Magnetization steps of spins 1 on a closed ladder of 8 rungs with crossed diagonals

All 16 sites have spin s = 1. H = Σ J Sᵢ·Sⱼ over 40 bonds:
J = 1 on the path 1–2–…–16, 1–8, 1–9, 1–10, 1–16, 2–9, 2–10, 2–11, 3–10, 3–11, 3–12, 4–11, 4–12, 4–13, 5–12, 5–13, 5–14, 6–13, 6–14, 6–15, 7–14, 7–15, 7–16, 8–15, 8–16, 9–16
Bound the lowest energy E(S) of each total spin. With M the total Sᶻ, which M are provably the ground state's in H − hM?

Bounds on E(S) are rounded outwards (lower ones down, upper ones up). Gaps, steps and percentages come from the printed numbers.

The polarized state has E(16) = 40×1 = 40. A magnon Σ uᵢS⁻ᵢ lowers this by ε if εuᵢ = Σⱼ J sⱼ(uᵢ − uⱼ). Here Σⱼ J sⱼ is 5 on every site, which leads to ε(ε − 4)²(ε − 6)⁸(ε − 8)(ε² − 8ε + 8)² = 0. The largest ε is 8. With each spin split into 2s spins 1/2, magnons are bosons whose hard cores and SᶻSᶻ repulsion (J > 0) only raise the energy, so E(16 − k) ≥ 40 − 8k, and ε is the saturation field. A mode with this ε has u = 1 on {1,3,5,7,9,11,13,15} and −1 on {2,4,6,8,10,12,14,16}.

For S = 1, split H − M into solvable pieces and their symmetry images, whose minima add up to a lower bound. S(A) sums the spins on the sites A, and a ⊗ b → c gives the sizes of two spins and of their sum. M′ is a piece's own M:
  0.25 S(1,2,9,10)² − 0.5M′ is least at spin 0: 0.25×0 − 0.5×0 = 0 [8 images]
  0.25 S(1,9)·S(2,8,10,16) is least at 2 ⊗ 4 → 2: 0.25×(−10) = −2.5 [8 images]
Bonds in several pieces get their full J: 0.5 + 2×0.25 = 1 on 1–2; 2×0.5 = 1 on 1–9 (and bonds equivalent by symmetry). The pieces' fields total 2×0.5 = 1 on every site. Subtract the squares' s(s+1) terms, 16. The sum is −8×2.5 − 16 = −36, so at M = S, E(S) ≥ −36 + S.

A moment bound minimizes ⟨H⟩ requiring only ⟨O†O⟩ ≥ 0 for spin polynomials O of a given degree (at degree 3, scalars and vectors on connected sites), and that S² acts as S(S+1) in the moments used. From degree 2 it also uses two facts about a sector's lowest state: ⟨[H, Sᵢ·Sⱼ×Sₖ]⟩ = 0, and ⟨[O, [H, O]]⟩ ≥ 0 for O = Σ c Sᵢ·Sⱼ. At S = 1 the sizes are 5 (<0.1 s), 84 (0.2 s) and 295 (0.4 s) moments. Certified bounds on E(S), with the pieces retuned for each S:
S | multiplets | magnons ≥ | pieces ≥ | degree 1 ≥ | degree 2 ≥ | degree 3 ≥ | trial ≤
15 | 15 | 32.000 | 32.000 | 11.999 | 31.777 | 31.999 | 32.000
14 | 120 | 24.000 | 24.000 | 4.499 | 24.053 | 24.330 | 24.385
13 | 664 | 16.000 | 16.000 | −2.501 | 16.828 | 17.147 | 17.233
12 | 2820 | 8.000 | 8.000 | −9.001 | 10.104 | 10.452 | 10.555
11 | 9708 | 0.000 | 2.000 | −15.001 | 3.883 | 4.245 | 4.358
10 | 28,000 | −8.000 | −4.000 | −20.501 | −1.833 | −1.469 | −1.350
9 | 69,120 | −16.000 | −10.000 | −25.501 | −7.043 | −6.686 | −6.566
8 | 148,122 | −24.000 | −16.000 | −30.001 | −11.743 | −11.403 | −11.286
7 | 278,070 | −32.000 | −20.000 | −34.001 | −15.931 | −15.615 | −15.504
6 | 459,576 | −40.000 | −24.000 | −37.501 | −19.604 | −19.321 | −19.216
5 | 669,240 | −48.000 | −28.000 | −40.501 | −22.760 | −22.513 | −22.418
4 | 854,880 | −56.000 | −32.000 | −43.001 | −25.393 | −25.187 | −25.101
3 | 945,504 | −64.000 | −33.000 | −45.001 | −27.499 | −27.333 | −27.260
2 | 877,320 | −72.000 | −34.000 | −46.501 | −29.075 | −28.945 | −28.887
1 | 625,992 | −80.000 | −35.000 | −47.501 | −30.121 | −30.017 | −29.976
0 | 227,475 | −88.000 | −36.000 | −48.001 | −30.643 | −30.542 | −30.521

Relative to the spectrum's width, about 40 + 30.521 = 70.521, the worst gaps to the trial energies are 82% for magnons (at S = 0), 9.8% for pieces (at S = 4), 28% for degree 1 (at S = 15), 0.68% for degree 2 (at S = 10) and 0.17% for degree 3 (at S = 9).

M = S is lowest wherever its trial energy − hS is below the lower bound − hS′ of every other spin S′. That proves these steps below saturation:
  M = 0 between h = 0 and −30.017 + 30.521 = 0.504
  M = 1 between h = −29.976 + 30.542 = 0.566 and −28.945 + 29.976 = 1.031
  M = 2 between h = −28.887 + 30.017 = 1.13 and −27.333 + 28.887 = 1.554
  M = 3 between h = −27.26 + 28.945 = 1.685 and −25.187 + 27.26 = 2.073
  M = 4 between h = −25.101 + 27.333 = 2.232 and −22.513 + 25.101 = 2.588
  M = 5 between h = −22.418 + 25.187 = 2.769 and −19.321 + 22.418 = 3.097
  M = 6 between h = −19.216 + 22.513 = 3.297 and −15.615 + 19.216 = 3.601
  M = 7 between h = −15.504 + 19.321 = 3.817 and −11.403 + 15.504 = 4.101
  M = 8 between h = −11.286 + 15.615 = 4.329 and −6.686 + 11.286 = 4.6
  M = 9 between h = −6.566 + 11.403 = 4.837 and −1.469 + 6.566 = 5.097
  M = 10 between h = −1.35 + 6.686 = 5.336 and 4.245 + 1.35 = 5.595
  M = 11 between h = 4.358 + 1.469 = 5.827 and 10.452 − 4.358 = 6.094
  M = 12 between h = 10.555 − 4.245 = 6.31 and 17.147 − 10.555 = 6.592
  M = 13 between h = 17.233 − 10.452 = 6.781 and 24.33 − 17.233 = 7.097
  M = 14 between h = 24.385 − 17.147 = 7.238 and 32 − 24.385 = 7.615
  M = 15 between h = 32 − 24.33 = 7.67 and 40 − 32 = 8
The widest of these, at M = 0, spans 6.3% of the saturation field.